Three electrons on a ring with a barrier

Three electrons (ħ = m = 1) move in the continuum on a ring of circumference 10, with −5 ≤ x ≤ 5, in the potential v(x) = 2χ[−0.25, 0.25], where χ is 1 on its interval and 0 elsewhere. They have the softened Coulomb repulsion w(r) = 0.5/√(r² + 0.25) along the chord r = (10/π)|sin(πΔx/10)|. E is the lowest doublet without flux. What does a flux Φ of half a quantum do?

Bounds, including those on w and one-electron levels, are rounded outwards (lower ones down, upper ones up). Gaps come from the printed numbers.

The lowest one-electron levels are:
Φ | orbital | free wavenumber | energy to first order in v | certified at least
0 | 1 | 0 | 0 + 0.100 | 0.036
0 | 2, 3 | ±(1/5)π | 0.197 + 0.100 ± 0.098 | 0.198, 0.337
0 | 4, 5 | ±(2/5)π | 0.790 + 0.100 ± 0.094 | 0.795, 0.972
½ | 1, 2 | ±(1/10)π | 0.049 + 0.100 ± 0.100 | 0.049, 0.147
½ | 3, 4 | ±(3/10)π | 0.444 + 0.100 ± 0.096 | 0.447, 0.610
Dropping w gives E ≥ 2 × 0.036 + 0.198 = 0.270, and w ≥ w(10/π) ≥ 0.155 for each of three pairs raises that to 0.735.

A preliminary trial state gives E ≤ 1.08. Bazley's inequality w ≥ P[P(w + c)⁻¹P]⁻¹P − c holds for any projection P and shift c > 0. If P keeps the orbital products with energy under the cutoff 1.08 + 3c, all others stay at or above 1.08, and a finite matrix gives the bound. Projected singly, the pairs in the orbitals (1,1,2), even or odd under exchange, would trade means for harmonic means:
pair | number | ⟨w⟩ | 1/⟨1/(w + 0.2)⟩ − 0.2
(1,1) even | 1 | 0.361 | 0.288
(1,2) odd | 1.5 | 0.325 − 0.131 ≈ 0.194 | 0.187
(1,2) even | 0.5 | 0.325 + 0.131 ≈ 0.456 | 0.372
First order is about 0.270 + 0.361 + 1.5 × 0.194 + 0.5 × 0.456 ≈ 1.150. The cutoff 1.68 keeps 27 doublets and gives 1.058. The best trial state's main configurations in the first eight orbitals have these uncertified weights.
orbitals | energy | in that matrix's lowest state | in the best trial state
(1,1,2) | 2 × 0.036 + 0.198 = 0.270 | 0.9136 | 0.8907
(1,2,3) | 0.036 + 0.198 + 0.337 = 0.571 | 0.0447 | 0.0502
(2,3,3) | 0.198 + 2 × 0.337 = 0.872 | 0.0213 | 0.0280
(1,3,4) | 0.036 + 0.337 + 0.795 = 1.168 | 0.0062 | 0.0085
(1,2,5) | 0.036 + 0.198 + 0.972 = 1.206 | 0.0058 | 0.0080
(1,1,4) | 2 × 0.036 + 0.795 = 0.867 | 0.0065 | 0.0079
(2,4,4) | 0.198 + 2 × 0.795 = 1.788 | left out | 0.0018
all others | – | 0.0019 | 0.0049

Rayleigh–Ritz gives upper bounds, and gaps are relative to w's effect, 0.805.
c | cutoff | states | lower | upper | gap | time
0.2 | 1.68 | 27 | 1.058 | 1.084 | 3.2% | 30 ms
0.7 | 3.18 | 80 | 1.0712 | 1.0759 | 0.58% | 30 ms
2 | 7.08 | 276 | 1.07428 | 1.07495 | 0.083% | 70 ms
5 | 16.08 | 982 | 1.074724 | 1.074807 | 0.010% | 0.47 s
At the fixed cutoff 7.08, c = 0.1 gives 1.07233, c = 1 gives 1.07387, c = 2 gives 1.07428 and c = 2.2 gives only the omitted states' 7.08 − 3 × 2.2 = 0.48. Altogether 1.074724 ≤ E ≤ 1.074807.

The same method encloses the other states.
state | bound without w | main orbitals and weight | lower | upper | minus E
lowest quartet at Φ = 0 | 0.571 | (1,2,3), 99% | 1.203185 | 1.203227 | [0.128378, 0.128503]
lowest doublet at Φ = ½ | 0.245 | (1,1,2), 89% | 1.049915 | 1.049963 | [−0.024892, −0.024761]
lowest quartet at Φ = ½ | 0.643 | (1,2,3), 99% | 1.272569 | 1.272593 | [0.197762, 0.197869]
The flux lowers the ground state by between 0.024761 and 0.024892. The ground state is a doublet at both fluxes.

Other repulsions give:
w | ground state at Φ = 0 | at Φ = ½ | shift
0.05/√(r² + 0.25) | doublet [0.35879, 0.35882] | doublet [0.33399, 0.33403] | [−0.02483, −0.02476]
0.125/√(r² + 0.25) | doublet [0.48612, 0.48619] | doublet [0.46148, 0.46155] | [−0.02471, −0.02457]
0.25/√(r² + 0.25) | doublet [0.69048, 0.69064] | doublet [0.66597, 0.66614] | [−0.02467, −0.02434]
0.75/√(r² + 0.25) | doublet [1.43342, 1.43372] | doublet [1.40773, 1.40805] | [−0.02599, −0.02537]